The saturation field of the spin-(2, 3/2) Heisenberg bond-alternating chain with biquadratic and bicubic exchange

Each cell n ∈ ℤ has spins aₙ and bₙ of lengths 2 and 3/2 (ħ = 1), and

H = H₀ − h Sᶻ_total, with H₀ = Σₙ [aₙ·bₙ + 0.5 bₙ·aₙ₊₁ − 0.2 (aₙ·bₙ)² − 0.1 (bₙ·aₙ₊₁)² + 0.05 (aₙ·bₙ)³].

Bracket h_sat, the least h at which the polarized state is a ground state.

Bounds and percentage ranges are rounded outwards (lower ends down, upper ends up). Excesses come from the printed numbers.

The polarized state has ⟨H₀⟩ = 3 + 0.5 × 3 − 0.2 × 9 − 0.1 × 9 + 0.05 × 27 = 3.15 per cell. A magnon (one spin lowered by a step) of momentum k costs an eigenvalue of h + T, where the Hermitian matrix T has

T_aa = −1.70625, T_bb = −2.275, T_ab = √3 (0.8875 + 0.25 e^(−ik)).

With u = cos k, det(h + T) = h² − (637/160)h − (213/160)u + 213/160. This is h(h − 637/160) at k = 0 and h² − (637/160)h + 2.6625 at k = π. Over all k, the largest root in h occurs at k = 0. Below it a magnon lowers the energy, so h_sat ≥ h₁ = 3.98125, where det(h + T) = −(213/160)(u − 1).

N magnons that change H₀ by E prove h_sat ≥ −E/N. A site named twice is lowered twice. On Bloch sums of the magnon pairs a₁a₁, a₁b₁, b₁b₁ and b₁a₂ with momentum 0, H₀ changes by [[−4.3875, 2.00625√2, −0.975√2, 0.675√2], [2.00625√2, −4.44375, 3.125, 0], [−0.975√2, 3.125, −6.5, 1.1], [0.675√2, 0, 1.1, −4.33125]], with lowest level at most −10.3948, so h_sat ≥ 5.1974, above h₁. Each row below limits the span from the first magnon to the last, in sites ordered a₁, b₁, a₂, …, which cramps the larger N.

N | greatest span | states | momentum | mean span | h_sat ≥ | above h₁?
2 | 48 | 98 | 0 | 0.4 | 5.2555 | yes
3 | 24 | 650 | 0 | 0.5 | 6.1936 | yes
4 | 12 | 909 | 0 | 2.5 | 5.7142 | yes
5 | 8 | 972 | 0 | 3.1 | 5.8507 | yes
6 | 6 | 841 | 0 | 4.4 | 6.1578 | yes

The three magnons favour b₁b₁b₁ (45%), a₁b₁b₁ (25%) and a₁a₁b₁ (15%), with the rest spread over other configurations.

From above, H is the sum of the translates of

K = a₂·b₂ + (1/2) b₁·a₂ − (1/5) (a₂·b₂)² − (1/10) (b₁·a₂)² + (1/20) (a₂·b₂)³ − h[aᶻ₂ + (1/2) (bᶻ₁ + bᶻ₂)],

whose polarized state lies below all its states with 1, 2, 3 and 4 magnons beyond h ≈ 5.018, 7.035, 8.8454 and 7.168 respectively (no larger number needs more than the highest of these), so h_sat ≤ 8.846. Longer runs of sites, and added terms that cancel between translates, give these upper bounds:

best cluster tried of each length | equal shares | best terms added | excess over 6.1936 | time
b₁a₂b₂ | 8.846 | 6.355 | 2.6% | 0.09 s
a₁…b₂ | 7.114 | 6.245 | 0.83% | 0.4 s
b₁…b₃ | 8.410 | 6.1999 | 0.10% | 5 s

So 6.1936 ≤ h_sat ≤ 6.1999, which exceeds h₁ by 55.5 to 55.8%. The lower bound comes from the row with N = 3 and greatest span 24, and the upper from the row b₁…b₃, by separate certificates that are not printed.

With coupling g on (aₙ·bₙ)³, and 2, 3 and 4 magnons kept within spans of only 32, 16 and 10 sites, which can understate or hide their binding:

g | h₁ | reached at | from 2 to 4 magnons | best upper bound on b₁…b₃
0.025 | 1057/320 ≈ 3.3031 | k = 0 | 5.2499 (N = 3) | 5.2596
0.075 | 1491/320 ≈ 4.6594 | k = 0 | 7.1498 (N = 3) | 7.1542
0.1 | 5.3375 | k = 0 | 8.1139 (N = 3) | 8.1170
0.15 | 6.69375 | k = 0 | 10.0554 (N = 3) | 10.0573
0.2 | 8.05 | k = 0 | 12.0070 (N = 3) | 12.0083